Lower bounds from smaller clusters, for charges (−2, −1, +6, −3) of masses (10, 1.5, 1, 1) in a plane

Four point charges move in a continuous plane, with H = Σ pᵢ²/2mᵢ + Σᵢ<ⱼ qᵢqⱼ/rᵢⱼ and ħ = 1. Particles 1 to 4 have charges −2, −1, +6, −3 and masses 10, 1.5, 1, 1. E is the bottom of the spectrum, at zero total momentum. Labels such as 13 name groups of particles. Bound E by splitting H.

Bounds are rounded outwards (lower ones down, upper ones up). Gaps, and percentages of them, come from the printed numbers.

If H is split into pieces, E is at least the sum of their ground energies. An attraction −g/r with kinetic energy νk²/2, where the momentum k is conjugate to the separation, has the ground energy −2g²/ν. An isolated pair has ν = 1/mᵢ + 1/mⱼ:
attracting pairs | g | ν | energy alone
13 | 12 | 1.1 | −261.8
23 | 6 | 5/3 | −43.2
34 | 18 | 2 | −324

Drop the repulsions (12, 14, 24) and divide each particle's kinetic energy equally among its attractions. Rounded down, the pairs get ν₁₃ = 13/30; ν₂₃ = 1; ν₃₄ = 4/3, so E ≥ −2[144/(13/30) + 36/1 + 324/(4/3)] ≥ −1222.7. Better, particle 3 gives 0.74 to 13 and 0.26 to 34. Then ν₁₃ = 0.84; ν₂₃ = 2/3; ν₃₄ = 1.26, and E ≥ −2[144/0.84 + 36/(2/3) + 324/1.26] ≥ −965.2.

At zero total momentum p₁ can be eliminated, and any combination Σcₙpₙ with cⱼ − cᵢ = 1 (and c₁ = 0) is conjugate to the separation of i and j. A semidefinite program picks
k₁₃ = 0.261p₂ + p₃ + 0.506p₄, ν₁₃ = 0.915
k₂₃ = −0.842p₂ + 0.158p₃ + 0.047p₄, ν₂₃ = 0.99
k₃₄ = 0.015p₂ − 0.3p₃ + 0.7p₄, ν₃₄ = 1.761
To three decimals, Σνk² is 0.765p₂² + 1.098p₃² + 1.099p₄² + 0.198p₂·p₃ + 0.2p₂·p₄ + 0.201p₃·p₄, and twice the kinetic energy is 0.767p₂² + 1.1p₃² + 1.1p₄² + 0.2p₂·p₃ + 0.2p₂·p₄ + 0.2p₃·p₄. Unrounded, the latter minus the former is positive semidefinite. So E ≥ −2[144/0.915 + 36/0.99 + 324/1.761] ≥ −755.5.

A triple can also keep part of a repulsion. Each takes a positive part of the kinetic form, which fixes its three ν (rounded here, with their shares of the isolated values; the rest of each is spent in triples that lack that pair). Its energy is at least inf (hφ)/φ for its Hamiltonian h and any φ > 0 (Barta). Here log φ is a polynomial of 255 terms in compactified distances, and Bernstein expansions verify the infimum. With optimized shares:
123: potential −1.56/r₁₃ − 2.46/r₂₃ + 2/r₁₂, with ν₁₃ = 0.1421 (13%), ν₂₃ = 0.4625 (28%), ν₁₂ = 0.1947 (25%). Its pair 13 alone would have −34.25, and the triple is above −38.04.
134: potential −10.44/r₁₃ − 15.48/r₃₄ + 6/r₁₄, with ν₁₃ = 0.9458 (86%), ν₃₄ = 1.7117 (86%), ν₁₄ = 0.8463 (77%). Its pair 34 alone would have −280.0, and the triple is above −410.81.
234: potential −3.54/r₂₃ − 2.52/r₃₄ + 3/r₂₄, with ν₂₃ = 0.6374 (38%), ν₃₄ = 0.2768 (14%), ν₂₄ = 0.5337 (32%). Its pair 34 alone would have −45.88, and the triple is above −49.95.
So E ≥ −38.04 − 410.81 − 49.95 ≥ −498.8.

From above, 200 correlated Gaussians give E ≤ −489.1, in ball arithmetic. Relative to that energy:
pieces | E ≥ | gap | seconds
pairs, equal shares | −1222.7 | 150% | –
pairs, tuned shares | −965.2 | 97% | –
pairs, mixed momenta | −755.5 | 54% | 0.02
triples | −498.8 | 2.0% | 130
Thus −498.8 ≤ E ≤ −489.1, from the row for triples. Triples close 96% of the gap that pairs leave.

The rest is uncertified. The triples' own trial energies add up to −494.8, so up to about 41% of their gap comes from bounding them, and the rest from the splitting. With the repulsions dropped, the best triples would give about −732. In the Gaussian state the repulsion is 13.8 (12), 137 (14) and 19.2 (24), or 64% of the pairs' gap of 266.4. Each triple's mean in that state exceeds its bound. The last column is the loss, relative to |E|, of the best splitting without that triple and its copies.
triple | mean | excess, over all copies | loss without it
123 | −35.37 | 2.67 | 5.0%
134 | −407.29 | 3.52 | 37%
234 | −46.54 | 3.41 | 6.2%

The relaxations' optimal ⟨1/r⟩, beside the Gaussian state's:
pairs | coupling | pairs' optimum | triples' optimum | Gaussians
12 | +2 | dropped | 8.6 | 6.92
13 | −12 | 52.5 | 42 | 42.2
14 | +6 | dropped | 22 | 22.8
23 | −6 | 24.2 | 11 | 7.27
24 | +3 | dropped | 7.3 | 6.41
34 | −18 | 40.9 | 33 | 33.2